Magnetization steps of spins 1/2 on a ring of 7 linked tetrahedra

All 28 sites have spin s = 1/2. H = Σ J Sᵢ·Sⱼ over 49 bonds:
J = 1 on the path 1–2–…–28, 1–3, 1–4, 1–28, 2–4, 5–7, 5–8, 6–8, 9–11, 9–12, 10–12, 13–15, 13–16, 14–16, 17–19, 17–20, 18–20, 21–23, 21–24, 22–24, 25–27, 25–28, 26–28
Bound the lowest energy E(S) of each total spin. With M the total Sᶻ, which M are provably the ground state's in H − hM?

Bounds on E(S) are rounded outwards (lower ones down, upper ones up). Gaps, steps and percentages come from the printed numbers.

The polarized state has E(14) = 49×0.25 = 12.25. A magnon Σ uᵢS⁻ᵢ lowers this by ε if εuᵢ = Σⱼ J sⱼ(uᵢ − uⱼ). Here Σⱼ J sⱼ is 2 on {1,4,5,8,9,12,13,16,17,20,21,24,25,28} and 1.5 on {2,3,6,7,10,11,14,15,18,19,22,23,26,27}, which leads to ε(ε − 2)¹⁴(ε − 3)(ε⁶ − 9ε⁵ + (115/4)ε⁴ − (75/2)ε³ + (133/8)ε² − (21/8)ε + 7/64)² = 0. The largest ε is 3. Magnons are bosons whose hard cores and SᶻSᶻ repulsion (J > 0) only raise the energy, so E(14 − k) ≥ 12.25 − 3k, and ε is the saturation field. A mode with this ε has u = 1 on {1,5,9,13,17,21,25} and −1 on {4,8,12,16,20,24,28}, and 0 elsewhere.

For S = 7, split H − M into solvable pieces and their symmetry images, whose minima add up to a lower bound. S(A) sums the spins on the sites A, and a ⊗ b → c gives the sizes of two spins and of their sum. M′ is a piece's own M:
  S₁·S₂₈ is least at 1/2 ⊗ 1/2 → 0: −0.75; likewise S₄·S₅, S₈·S₉, S₁₂·S₁₃, S₁₆·S₁₇, S₂₀·S₂₁ and S₂₄·S₂₅
  0.5 S(1,2,3,4)² − M′ is least at spin 0: 0.5×0 − 1×0 = 0 [7 images]
The pieces' fields total 1 on every site. Subtract the squares' s(s+1) terms, 10.5. The sum is −7×0.75 − 10.5 = −15.75, so at M = S, E(S) ≥ −15.75 + S.

A moment bound minimizes ⟨H⟩ requiring only ⟨O†O⟩ ≥ 0 for spin polynomials O of a given degree, and that S² acts as S(S+1) in the moments used. From degree 2 it also uses two facts about a sector's lowest state: ⟨[H, Sᵢ·Sⱼ×Sₖ]⟩ = 0, and ⟨[O, [H, O]]⟩ ≥ 0 for O = Σ c Sᵢ·Sⱼ. At S = 7 the sizes are 21 (<0.1 s) and 1577 (11 s) moments. Certified bounds on E(S), with the pieces retuned for each S:
S | multiplets | magnons ≥ | pieces ≥ | degree 1 ≥ | degree 2 ≥ | trial ≤
13 | 27 | 9.250 | 9.250 | −2.617 | 9.192 | 9.250
12 | 350 | 6.250 | 6.250 | −4.598 | 6.138 | 6.292
11 | 2898 | 3.250 | 3.250 | −6.322 | 3.175 | 3.433
10 | 17,199 | 0.250 | 0.250 | −7.893 | 0.379 | 0.745
9 | 77,805 | −2.750 | −2.750 | −9.322 | −2.079 | −1.700
8 | 278,460 | −5.750 | −5.750 | −10.608 | −4.219 | −3.855
7 | 807,300 | −8.750 | −8.750 | −11.751 | −6.034 | −5.768
6 | 1,924,065 | −11.750 | −9.750 | −12.751 | −7.409 | −7.028
5 | 3,798,795 | −14.750 | −10.750 | −13.608 | −8.567 | −8.178
4 | 6,216,210 | −17.750 | −11.750 | −14.322 | −9.557 | −9.063
3 | 8,351,070 | −20.750 | −12.750 | −14.893 | −10.368 | −9.950
2 | 8,947,575 | −23.750 | −13.750 | −15.322 | −10.980 | −10.712
1 | 7,020,405 | −26.750 | −14.750 | −15.608 | −11.365 | −11.206
0 | 2,674,440 | −29.750 | −15.750 | −15.751 | −11.525 | −11.513

Relative to the spectrum's width, about 12.25 + 11.513 = 23.763, the worst gaps to the trial energies are 77% for magnons (at S = 0), 18% for pieces (at S = 0), 50% for degree 1 (at S = 13) and 2.1% for degree 2 (at S = 4).

M = S is lowest wherever its trial energy − hS is below the lower bound − hS′ of every other spin S′. That proves these steps below saturation:
  M = 0 between h = 0 and −11.365 + 11.513 = 0.148
This, at M = 0, spans 4.9% of the saturation field. The table leaves M = 1, 2, 3, 4, 5, 6, 7, 8, 9, 10, 11, 12 and 13 undecided.